Using the spin of an open shell in a 2-RDM bound: 5 electrons in 5 orbitals of CH₂=CH···H···AlH₂ with H1 1.20 Å from C2 and 1.95 Å from Al

The reacting complex CH₂=CH···H···AlH₂, with H1 1.20 Å from C2 and 1.95 Å from Al, in a straight line. Bond lengths in Å: C2–C3 1.32. We keep 5 electrons in 5 atom-centred combinations of ROHF/def2-SVP orbitals of the doublet, and freeze the other 26. They are 1 = s(H1), 2 = sp(C2→H1), 3 = p(C2), 4 = p(C3), 5 = sp(Al).

H = Σ h_pq E_pq + ½ Σ (pq|rs)(E_pq E_rs − δ_qr E_ps), where E_pq = a_p†a_q + b_p†b_q, and a and b annihilate up and down electrons. Our bounds are for this finite model, defined by these rounded integrals, with h_pq = h_qp, (pq|rs) = (qp|rs) = (rs|pq) and all others zero. All energies are in millihartree.
h11 = −1811, h22 = −2009, h33 = −1804, h44 = −1374, h55 = −1123, h12 = −373, h15 = −219, h25 = 24, h34 = −126
(11|11) = 864, (11|22) = 490, (11|33) = 367, (11|44) = 226, (11|55) = 335, (22|22) = 770, (22|33) = 591, (22|44) = 316, (22|55) = 220, (33|33) = 602, (33|44) = 334, (33|55) = 194, (44|44) = 602, (44|55) = 148, (55|55) = 380
(12|12) = 14, (13|13) = 4, (15|15) = 10, (23|23) = 61, (24|24) = 2, (25|25) = 1, (34|34) = 7, (35|35) = 1
(11|12) = 13, (11|25) = −3, (11|34) = −7, (22|12) = 2, (22|15) = −8, (22|25) = 14, (22|34) = −21, (33|12) = −11, (33|15) = −2, (33|25) = 11, (33|34) = −14, (44|12) = −6, (44|15) = 1, (44|25) = 2, (44|34) = −14, (55|12) = −1, (55|15) = 14, (55|25) = −2, (55|34) = −1
(12|15) = −3, (12|25) = −2, (12|34) = 1, (13|23) = 2, (14|23) = 1, (15|25) = −1, (15|34) = 1, (23|24) = −6, (23|35) = 4, (25|34) = −1

How cheaply can we narrow the window on the energy E of the lowest doublet, and how much comes from its spin alone? The variational 2-RDM (two-electron reduced density matrix) lower bound, or bootstrap, is a semidefinite program. Its unknowns are the one- and two-body moments (expectation values), and it minimizes ⟨H⟩ under conditions that the true state meets. The moments that it finds, the minimizer, need not be those of any state. They can be taken real, and averaged over spin rotations and the changes of orbitals' signs that leave H unchanged. For an open shell, averaging over rotations makes the program smaller but the bound weaker. We start with the sum rules ⟨N⟩ = 5, ⟨E_pq N⟩ = 5⟨E_pq⟩ and ⟨S²⟩ = ¾, and with ⟨O†O⟩ ≥ 0 for every O that removes two electrons (the P condition), adds two (Q) or moves one (G). Our plan from the start is to take the state with Sz = S in place of the average over rotations. In the first step we compare that with some cheap conditions, and then we set a target for the gap. At each later step we try further conditions, going on to larger ones, up to a limit, if none gains much. We shortlist them by their results, and from that list keep the cheapest that meets the target, or else the cheapest that gains at least nine tenths as much as the best.

For orbital 1, say, α1 = a1†a1, β1 = b1†b1, α1′ = 1 − α1, n1 = E11, q1 = n1 − 1, and S1 is its spin. A configuration lists the number of electrons in each orbital. The upper bound comes from a trial state, here the lowest doublet eigenvector, at −5862.734. Its main configurations, with their weights rounded down, are 11111 35.7%, 02111 13.7%, 20111 8.9%, 11201 8.2%, 11021 7.9%, 02021 3.7%. Numbers are computed in floating point unless they are called proved. Proved bounds are rounded outwards. Unproved energies and gains can be off by 1 in their last digit, as we round them so that they add up. Working uses the printed numbers, an expectation value given without working uses the unrounded moments, and a 0 may be a small number rounded.

Step 1. P, Q and G give −5867.407, which leaves a gap of 4.673. We show a few of the moments, rounded, in units of 10⁻⁴. We mostly pick ones that differ a lot from the trial state's, or that a test below depends on.
moment | meaning | trial state | minimizer
q3q5 | excess electrons in p(C2) times excess electrons in sp(Al) | 117 | 209
q4q5 | excess electrons in p(C3) times excess electrons in sp(Al) | −118 | −207
S1·S5 | spin correlation of s(H1) and sp(Al) | −985 | −1205
S2·S3 | spin correlation of sp(C2→H1) and p(C2) | 227 | 292
S3·S5 | spin correlation of p(C2) and sp(Al) | 149 | 200
E51 | an electron from s(H1) to sp(Al) | 4211 | 4310
E32² | a pair from sp(C2→H1) to p(C2) | −72 | −148
Against the trial state, the minimizer changes the terms of H that move no electrons by −7.05. Among the others, it saves most on moving an electron from s(H1) to sp(Al) (−4.38).

In this step we search separately for inequalities that involve the total spin, and reserve up to two numbered tests for them, even if other kinds of test promise more. To find the other numbered tests, we scan thousands of simple inequalities and equations at the minimizer, and pick a few that it breaks, favouring short ones with a large estimated gain.

(1) Let T = S3 + S4, the spin of p(C2) and p(C3), and R = S − T. They must couple to spin ½, so T·S = ½(S² + T² − R²) is 0 if T² = 0, and otherwise has these ranges: T² = ¾, −¼ to ¾; T² = 2, −½ to 1. So T² − T·S ≥ 0.
⟨T·R⟩ = ⟨S1·S3 + S2·S3 + S3·S5 + S1·S4 + S2·S4 + S4·S5⟩ = −132 + 292 + 200 + 114 + (−254) + (−102) = 118
With T·S = T² + T·R, ⟨T² − T·S⟩ = ⟨−T·R⟩ = −118, which is impossible. The trial state gives 29.3. Mixing in 118/147.3 ≈ 80% of the trial state would repair it, so alone it can close at most that much of the gap.

(2) X = α3 + α4 + β5 − 1 takes integer values, so X(X − 1) ≥ 0.
⟨½X(X − 1)⟩ = ⟨1 − α3 − α4 − β5 + α3α4 + α3β5 + α4β5⟩ = 10000 − 4982 − 5014 − 4788 + 1 + 2370 + 2383 = −30, which is impossible. The trial state gives 8.2. So alone it can close at most 30/38.2 ≈ 79% of the gap.

Erdahl's T2 condition is ⟨O†O + OO†⟩ ≥ 0 for any sum O of products of a creator followed by two annihilators. The three-body terms cancel.
(3) This tests the spins and occupations of p(C2), p(C3) and sp(Al) with the T2 operators u = a5†a3a4, v = b1†a3b3 and w = b5†b3a4, writing (u,v) for ⟨u†v + vu†⟩.
(u,u) = ⟨α3α4α5′ + α3′α4′α5⟩ = ⟨α5 + α3α4 − α3α5 − α4α5⟩ = 4788 + 1 − 2504 − 2315 = −30, which is already impossible
(v,v) = ⟨β1′α3β3 + β1α3′β3′⟩ = ⟨β1 − β1α3 − β1β3 + α3β3⟩ = 4722 − 2443 − 2355 + 1544 = 1468
(w,w) = ⟨β3α4β5′ + β3′α4′β5⟩ = ⟨β5 + β3α4 − β3β5 − α4β5⟩ = 4788 + 3439 − 2504 − 2383 = 3340
(u,v) = ⟨a5†b3†b1a4⟩ = 45
(u,w) = ⟨a3†b5†b3a5⟩ = −134
(v,w) = ⟨a3†b5†b1a4⟩ = 1097
For O = 20u − 2v + w, (O,O) = 400(−30) + 4(1468) + 3340 − 80(45) + 40(−134) − 4(1097) = −16136, which is impossible. The trial state gives 4448.

T1 is like T2, but for products of three annihilators. Braces limit O to some orbitals. Three sets in braces give the orbitals for each of O's three factors. Doublet or quartet limits O to that spin. We can ask that a few orbitals have a positive reduced density matrix, with only the electron numbers and spins that the other orbitals can complete. Its higher moments are new unknowns, shared with any other condition on those orbitals.
A condition's cost is its number of Lagrange multipliers: one for an equation or inequality, and r(r + 1)/2 for each spin block with r rows, which makes 1000 for P, Q and G. Its least eigenvalue is that of its matrix at the current minimizer, in the moments' units, with a row for each distinct product of operators. Its gain is the rise in the bound when we add it and solve again. A density matrix has a row for each allowed state. Higher moments are chosen to make the least eigenvalue as large as possible, even where kept conditions share them.
Instead of averaging over rotations, we can take the member |ψ⟩ of the multiplet with Sz = S. Its up and down moments are then separate unknowns, the sum rules say that N↑ − 3, N↓ − 2 and S₊ = Σ a_p†b_p annihilate it, and each block has one change in Sz instead of one spin.
To search for good orbitals for a type of condition, we estimate the gains of many choices, solve with up to three of the most promising, and list the best. Other candidates may just take the orbitals of a numbered test. In all we solve with 16 conditions, and list 10.
condition | cost | least eigenvalue | gain
(2) alone | 1 | – | 0.205
(1) alone | 1 | – | 0.335
T2 on {1,5}†{3}{3,4} | 24 | −76 | 0.354
quartet T2 on {1,2,5} | 45 | −47 | 0.764
T2 on {2,3,5}†{3}{2,4} | 99 | −106 | 0.677
density matrix of {3,4,5} | 103 | −8.9 | 0.366
(3) for every choice of orbitals | 120 | – | 0.298
T1 on {1,2,3,5} | 220 | −40 | 1.464
density matrices of {1,2,5}, {2,3,4} and {3,4,5} | 309 | −8.9 | 2.180
P, Q and G for Sz = S | 2795 | – | 2.671
Taking Sz = S gains most in this table, but we put a low cap on the others' cost. Adding all of T1 instead would gain 3.727 at a cost of 875. As planned, we take Sz = S from now on, and the gap falls to 2.002. We set a target of 0.2.

Step 2.
moment | meaning | trial state | minimizer
α3 − β3 | spin density of p(C2) | 312 | 180
α4 − β4 | spin density of p(C3) | −291 | −136
S3·S5 | spin correlation of p(C2) and sp(Al) | 149 | −10
E51 | an electron from s(H1) to sp(Al) | 4211 | 4226
E32E42 | electrons from sp(C2→H1) to p(C2) and from sp(C2→H1) to p(C3) | 54 | 206

The negative eigenvalues of the whole T1 matrix, over spin orbitals, add up to −423 in those units, with most weight on products of the orbitals 123 (12%), 124 (9%), 234 (8%) and 125 (5%). Those of T2 add up to −2141, led by 3†12 (4%), 4†12 (4%), 2†12 (3%) and 3†34 (3%).

(4) This tests the amplitude for moving two electrons from s(H1) and p(C2) to sp(C2→H1) and p(C3) with the T1 operators u = b3a4b4, v = a2b2b4 and w = b1a2b3.
(u,u) = ⟨β3α4β4 + β3′α4′β4′⟩ = ⟨1 − β3 − α4 − β4 + β3α4 + β3β4 + α4β4⟩ = 0
(v,v) = ⟨α2β2β4 + α2′β2′β4′⟩ = ⟨1 − α2 − β2 − β4 + α2β2 + α2β4 + β2β4⟩ = 2097
(w,w) = ⟨β1α2β3 + β1′α2′β3′⟩ = ⟨1 − β1 − α2 − β3 + β1α2 + β1β3 + α2β3⟩ = 2704
(u,v) = ⟨−a4†b3†b2a2⟩ = −104
(u,w) = ⟨−a4†b4†b1a2⟩ = 79
(v,w) = ⟨−b2†b4†b3b1⟩ = −2187
For O = 20u + 2v + w, (O,O) = 400(0) + 4(2097) + 2704 + 80(−104) + 40(79) + 4(−2187) = −2816, which is impossible. The trial state gives 1882.

(5) In a doublet, the spins of p(C3) and sp(Al) are correlated equally along every axis, since 3 S4z S5z − S4·S5 has spin 2, which can't couple ½ to ½.
⟨3 S4z S5z − S4·S5⟩ = ⟨½ α4α5 − ½ β4α5 − ½ α4β5 + a4†b5†b4a5 + ½ β4β5⟩ = ½(4366) − ½(4464) − ½(294) + (−15) + ½(326) = −48, which is impossible.

Spin-resolved P, Q and G count only the part of O|ψ⟩ whose spin equals its Sz = M ≥ 0. With O′ = [S₊, O] and O″ = [S₊, O′], its squared norm is ⟨O†O⟩ − ⟨O′†O′⟩/(2M + 2) + ⟨O″†O″⟩/(2(2M + 2)(2M + 3)). The quadrupole sum rules say that all two-body operators of spin 2 have zero expectation in a doublet.
We solve with 13 conditions, and list 10.
condition | cost | least eigenvalue | gain
quadrupole sum rules | 55 | – | 0.151
T2 on {1,2} | 116 | 7.4 | 0.000
(4) for every choice of orbitals | 120 | – | 0.047
T2 on {1,2,5}†{4}{3,4} | 168 | −21 | 0.369
density matrix of {1,2,3} | 205 | – | 0.551
T1 on {1,4}{2,3}{2,4} | 292 | −8.5 | 0.223
T1 on {2,4}{2,4}{1,3,4,5} | 318 | −16 | 0.567
spin-resolved Q | 380 | −6.9 | 0.060
spin-resolved P | 380 | −2.9 | 0.029
spin-resolved G | 1600 | −13 | 0.345
We keep the density matrix of {1,2,3}, and the gap falls to 1.451.

Step 3.
moment | meaning | trial state | minimizer
α3 − β3 | spin density of p(C2) | 312 | 276
α4 − β4 | spin density of p(C3) | −291 | −214
S3·S5 | spin correlation of p(C2) and sp(Al) | 149 | 104
S4·S5 | spin correlation of p(C3) and sp(Al) | −149 | −112
E51 | an electron from s(H1) to sp(Al) | 4211 | 4226

The negative eigenvalues of T1 add up to −327, led by 123 (10%), 234 (8%), 124 (6%) and 125 (6%). Those of T2 add up to −1449, led by 3†12 (3%), 3†24 (3%), 4†12 (3%) and 3†34 (3%).

(6) In a doublet, the spins of p(C2) and p(C3) are correlated equally along every axis, since S3·S4 − 3 S3z S4z has spin 2, which can't couple ½ to ½.
⟨S3·S4 − 3 S3z S4z⟩ = ⟨−½ α3α4 + ½ β3α4 + ½ α3β4 − a3†b4†b3a4 − ½ β3β4⟩ = −½(34) + ½(3298) + ½(3542) − 3411 − ½(1) = −8.5, which is impossible.

We solve with 10 conditions, and list 8.
condition | cost | least eigenvalue | gain
density matrix of {1,5} | 26 | – | 0.011
quadrupole sum rules | 55 | – | 0.185
T2 on {1,2}†{4}{3,4} | 78 | −8.0 | 0.051
T1 on {2,4}{2,4}{1,3,4,5} | 318 | −12 | 0.222
T1 on {1,4}{2,3}{1,3,4} | 362 | −13 | 0.358
spin-resolved Q | 380 | −3.1 | 0.034
spin-resolved P | 380 | −2.1 | 0.021
spin-resolved G | 1600 | −13 | 0.218
We keep T1 on {1,4}{2,3}{1,3,4}, and the gap falls to 1.093.

Step 4.
moment | meaning | trial state | minimizer
α3 − β3 | spin density of p(C2) | 312 | 256
α4 − β4 | spin density of p(C3) | −291 | −182
S3·S5 | spin correlation of p(C2) and sp(Al) | 149 | 61
S4·S5 | spin correlation of p(C3) and sp(Al) | −149 | −71
E51 | an electron from s(H1) to sp(Al) | 4211 | 4243
Against the trial state, the minimizer changes the terms of H that move no electrons by −1.78. Among the others, it saves most on moving an electron from s(H1) to sp(Al) (−1.40).

The negative eigenvalues of T1 add up to −283, led by 123 (9%), 124 (8%), 125 (7%) and 455 (6%). Those of T2 add up to −1283, led by 4†12 (4%), 2†12 (3%), 5†12 (3%) and 1†12 (3%).

(7) In a doublet, the spins of sp(C2→H1) and sp(Al) are correlated equally along every axis, since S2·S5 − 3 S2z S5z has spin 2, which can't couple ½ to ½.
⟨S2·S5 − 3 S2z S5z⟩ = ⟨−½ α2α5 + ½ β2α5 + ½ α2β5 − a2†b5†b2a5 − ½ β2β5⟩ = −½(5499) + ½(3942) + ½(500) − (−528) − ½(19) = −10, which is impossible.

We solve with 13 conditions, and list 9.
condition | cost | least eigenvalue | gain
quadrupole sum rules | 55 | – | 0.114
T2 on {1,2} | 116 | 18 | 0.000
density matrix of {1,2,5} | 205 | – | 0.603
T2 on {1,2,5}†{3,4}{3,4} | 252 | −8.7 | 0.143
T1 on {2,4}{2,4}{1,3,4,5} | 318 | −7.7 | 0.065
T1 on {1,5}{2,3}{1,2,5} | 362 | −8.2 | 0.169
spin-resolved Q | 380 | −9.1 | 0.038
spin-resolved P | 380 | −4.6 | 0.044
spin-resolved G | 1600 | −11 | 0.241
The last addition has raised the gain of spin-resolved P from 0.021 to 0.044. We keep the density matrix of {1,2,5}, and the gap falls to 0.490.

Step 5.
moment | meaning | trial state | minimizer
α2 − β2 | spin density of sp(C2→H1) | 2172 | 2190
α5 − β5 | spin density of sp(Al) | 8245 | 8228
S2·S3 | spin correlation of sp(C2→H1) and p(C2) | 227 | 239
S2·S4 | spin correlation of sp(C2→H1) and p(C3) | −246 | −258
E51 | an electron from s(H1) to sp(Al) | 4211 | 4223

The negative eigenvalues of T1 add up to −169, led by 123 (7%), 345 (6%), 455 (6%) and 134 (5%). Those of T2 add up to −764, led by 4†34 (4%), 3†34 (3%), 4†35 (3%) and 3†24 (3%).

(8) In a doublet, the spins of s(H1) and sp(C2→H1) are correlated equally along every axis, since 3 S1z S2z − S1·S2 has spin 2, which can't couple ½ to ½.
⟨3 S1z S2z − S1·S2⟩ = ⟨½ α1α2 − ½ β1α2 − ½ α1β2 + a1†b2†b1a2 + ½ β1β2⟩ = ½(1088) − ½(3639) − ½(2363) + 2451 + ½(7) = −2.5, which is impossible.

We solve with 9 conditions, and list 7.
condition | cost | least eigenvalue | gain
density matrix of {1,4} | 26 | – | 0.000
quadrupole sum rules | 55 | – | 0.048
T2 on {1,5}†{3}{3,4} | 78 | −1.9 | 0.008
T1 on {3,4}{3,4}{1,2,5} | 252 | −14 | 0.208
spin-resolved Q | 380 | −10 | 0.015
spin-resolved P | 380 | −4.0 | 0.005
spin-resolved G | 1600 | −10 | 0.050
We keep T1 on {3,4}{3,4}{1,2,5}, and the gap falls to 0.282.

Step 6. The unit is now 10⁻⁵.
moment | meaning | trial state | minimizer
α4 − β4 | spin density of p(C3) | −2911 | −2852
α5 − β5 | spin density of sp(Al) | 82454 | 82374
S2·S3 | spin correlation of sp(C2→H1) and p(C2) | 2266 | 2348
S2·S4 | spin correlation of sp(C2→H1) and p(C3) | −2461 | −2552
E51 | an electron from s(H1) to sp(Al) | 42114 | 42169

The negative eigenvalues of T1 add up to −522, led by 123 (11%), 334 (7%), 455 (7%) and 125 (6%). Those of T2 add up to −2302, led by 4†34 (4%), 4†12 (4%), 2†34 (4%) and 3†34 (4%).

(9) In a doublet, the spins of s(H1) and sp(Al) are correlated equally along every axis, since 3 S1z S5z − S1·S5 has spin 2, which can't couple ½ to ½.
⟨3 S1z S5z − S1·S5⟩ = ⟨½ α1α5 − ½ β1α5 − ½ α1β5 + a1†b5†b1a5 + ½ β1β5⟩ = ½(34090) − ½(44146) − ½(3147) + 6582 + ½(12) = −13.5, which is impossible.

We solve with 11 conditions, and list 8.
condition | cost | least eigenvalue | gain
quadrupole sum rules | 55 | – | 0.014
T2 on {1,2} | 116 | 143 | 0.000
density matrix of {2,3,4} | 205 | – | 0.126
density matrices of all pairs | 260 | – | 0.000
T1 on {1,4}{2,5}{2,4,5} | 362 | −10 | 0.007
spin-resolved Q | 380 | −8.2 | 0.004
spin-resolved P | 380 | −6.7 | 0.004
spin-resolved G | 1600 | −14 | 0.021
We keep the density matrix of {2,3,4}, and the gap falls to 0.156.

T2′ extends T2 by letting each of its two squares add its own single annihilators, on any of the same orbitals, to O.
That meets the target. All three spin-resolved conditions and the quadrupole sum rules, in place of our additions, would leave 1.544. Leaving out each addition in turn would lose 0.145, 0.000, 0.396, 0.130 and 0.126. So T1 on {1,4}{2,3}{1,3,4}, the costliest that the target can spare, could now be dropped, which would save 362 and leave a gap of 0.156. For comparison, P, Q and G for Sz = S would leave 0.127 with all of T1 at a cost of 2660, or 0.010 with all of T2′ at a cost of 36960.

For the conditions that we kept, the Lagrange multipliers write H as a constant plus terms with nonnegative expectation values (a sum-of-squares certificate, too long to print). Rounding them and the trial state, checking in exact arithmetic and rounding the result outwards proves −5862.890 ≤ E ≤ −5862.733.
Evaluating the certificate in the trial state shows where the remaining gap is, rounded so as to add up: 0.009 in P, 0.012 in Q, 0.083 in G, 0.012 in the density matrix of {1,2,3}, 0.005 in the density matrix of {1,2,5}, 0.017 in T1 on {3,4}{3,4}{1,2,5} and 0.018 in the density matrix of {2,3,4}. The other condition has under 0.001.